Which solvable potential comes closest to the Cornell potential for strangeonium?

In the continuum in three dimensions, H = −2∇² + V(r), in GeV and GeV⁻¹, for two quarks of mass 0.5, with V(r) = −0.4/r + 0.2r. With n radial nodes, bound the levels (n = 2, ℓ = 1), (n = 0, ℓ = 4), (n = 0, ℓ = 6) and (n = 2, ℓ = 3) by pointwise comparison with solvable potentials. Errors, in brackets, are relative to the kinetic energy.

Bounds are rounded outwards (lower ones down, upper ones up). Errors and the gap come from the printed numbers.

Let U be V plus the centrifugal term. If U − W ≥ c everywhere, min–max puts each level above c plus W's level, and U − W ≤ c puts it below. Each c is proved in interval arithmetic, for rounded parameters. Only some of the forms tried are listed. On each side the last is the best, leaving aside any that barely improves on a simpler one. Errors are measured from the middle of the node count's interval.

For n = 2, ℓ = 1, U = −0.4/r + 0.2r + 4/r², and a validated node count gives 2.6087 < E < 2.6088, with a kinetic energy near 0.914.
- The Coulomb form, W = 2[s(s − 1)/r² − b/r], has the level 2[−b²/(2n + 2s)²]. With s = 2 and b = 4.76: W = 4/r² − 9.52/r and U − W ≥ 2.7011, tightest at r ≈ 6.8. Adding 2[−(4.76/8)²] ≈ −0.7081 gives E ≥ 1.993 (67%).
- The Pöschl–Teller form, W = 2[α²s(s − 1)/sinh²(αr) − α²b(b + 1) sech²(αr)], has the level 2[−α²(b − s − 2n)²] if b > s + 2n. With α = 0.081, s = 1.81 and b = 16: W = 0.0192381642/sinh²(0.081r) − 3.569184 sech²(0.081r) and U − W ≥ 3.9382, tightest at r ≈ 11. Adding 2[−(0.081·10.19)²] ≈ −1.3625 gives E ≥ 2.575 (3.7%).
- From below, the search found no gain from moving s away from 2 in the Coulomb form.
- The oscillator form, W = 2[s(s − 1)/r² + b²r²], has the level 2[b(4n + 2s + 1)]. With s = 2 and b = 0.0741: W = 4/r² + 0.01098162r² and U − W ≤ 0.8672, tightest at r ≈ 9.3. Adding 2[0.0741·13] ≈ 1.9266 gives E ≤ 2.794 (20%).
- The trigonometric Rosen–Morse form, W = 2[s(s − 1)α²/sin²(αr) − bα cot(αr)], has the level 2[−b²/(2n + 2s)² + α²(n + s)²] inside a wall at π/α. With α = 0.16, s = 2.88 and b = 3.37: W = 0.27721728/sin²(0.16r) − 1.0784 cot(0.16r) and U − W ≤ 1.7029, tightest at r ≈ 2.5 and 11. Adding 2[0.7808² − (3.37/9.76)²] ≈ 0.9809 gives E ≤ 2.684 (8.2%).
- From above, the search found no gain from moving s away from 2 in the oscillator form.
The gap is 12%. This is how far the two best curves lie from U:
r | 1.6 | 3.3 | 10 | 12 | 15
probability inside r | 2% | 15% | 49% | 80% | 99%
Pöschl–Teller, below | 0.065 | 0.031 | 0.007 | 0.005 | 0.106
trigonometric Rosen–Morse, above | 0.274 | 0.040 | 0.012 | 0.015 | 0.497

For n = 0, ℓ = 4, U = −0.4/r + 0.2r + 40/r², and a validated node count gives 2.44560 < E < 2.44561, with a kinetic energy near 0.849.
- Coulomb, with s = 5 and b = 6.34: W = 40/r² − 12.68/r and U − W ≥ 3.1343, tightest at r ≈ 7.8. Adding 2[−(6.34/10)²] ≈ −0.8039 gives E ≥ 2.330 (14%).
- Pöschl–Teller, with α = 0.064, s = 4.66 and b = 21.3: W = 0.1397194752/sinh²(0.064r) − 3.89111808 sech²(0.064r) and U − W ≥ 4.71124, tightest at r ≈ 6.3 and 10. Adding 2[−(0.064·16.64)²] ≈ −2.26828 gives E ≥ 2.4429 (0.32%).
- Oscillator, with s = 5 and b = 0.078: W = 40/r² + 0.012168r² and U − W ≤ 0.7739, tightest at r ≈ 8.4. Adding 2[0.078·11] ≈ 1.7160 gives E ≤ 2.490 (5.2%).
- Trigonometric Rosen–Morse, with α = 0.12, s = 6.37 and b = 6.92: W = 0.98515872/sin²(0.12r) − 1.6608 cot(0.12r) and U − W ≤ 1.87245, tightest at r ≈ 6.2. Adding 2[0.7644² − (6.92/12.74)²] ≈ 0.57855 gives E ≤ 2.4510 (0.64%).

For n = 0, ℓ = 6, U = −0.4/r + 0.2r + 84/r², and a validated node count gives 3.04271 < E < 3.04272, with a kinetic energy near 1.04.
- Coulomb, with s = 7 and b = 10: W = 84/r² − 20/r and U − W ≥ 3.959, tightest at r ≈ 9.9. Adding 2[−(10/14)²] ≈ −1.020 gives E ≥ 2.93 (11%).
- Pöschl–Teller, with α = 0.052, s = 6.59 and b = 29.2: W = 0.1992204448/sinh²(0.052r) − 4.76899072 sech²(0.052r) and U − W ≥ 5.80564, tightest at r ≈ 7.8 and 12. Adding 2[−(0.052·22.61)²] ≈ −2.76464 gives E ≥ 3.0410 (0.16%).
- Oscillator, with s = 7 and b = 0.0697: W = 84/r² + 0.00971618r² and U − W ≤ 0.9908, tightest at r ≈ 11. Adding 2[0.0697·15] ≈ 2.0910 gives E ≤ 3.082 (3.8%).
- Trigonometric Rosen–Morse, with α = 0.097, s = 8.84 and b = 10.5: W = 1.3041927808/sin²(0.097r) − 2.037 cot(0.097r) and U − W ≤ 2.2814, tightest at r ≈ 12. Adding 2[0.85748² − (10.5/17.68)²] ≈ 0.76513 gives E ≤ 3.0466 (0.37%).

For n = 2, ℓ = 3, U = −0.4/r + 0.2r + 24/r², and a validated node count gives 3.1861 < E < 3.1862, with a kinetic energy near 1.09.
- Coulomb, with s = 4 and b = 8.09: W = 24/r² − 16.18/r and U − W ≥ 3.553, tightest at r ≈ 8.9. Adding 2[−(8.09/12)²] ≈ −0.909 gives E ≥ 2.64 (50%).
- Pöschl–Teller, with α = 0.059, s = 3.7 and b = 25: W = 0.06955038/sinh²(0.059r) − 4.5253 sech²(0.059r) and U − W ≥ 5.2531, tightest at r ≈ 4.4 and 14. Adding 2[−(0.059·17.3)²] ≈ −2.0837 gives E ≥ 3.169 (1.6%).
- Oscillator, with s = 4 and b = 0.067: W = 24/r² + 0.008978r² and U − W ≤ 1.079, tightest at r ≈ 11. Adding 2[0.067·17] ≈ 2.278 gives E ≤ 3.36 (16%).
- Trigonometric Rosen–Morse, with α = 0.11, s = 5.66 and b = 7.7: W = 0.63828952/sin²(0.11r) − 1.694 cot(0.11r) and U − W ≤ 2.3082, tightest at r ≈ 4.8 and 14. Adding 2[0.8426² − (7.7/15.32)²] ≈ 0.9147 gives E ≤ 3.223 (3.4%).

By these comparisons, the step from (n = 0, ℓ = 4) up to (n = 2, ℓ = 1) is between 0.12 and 0.25, which proves their order.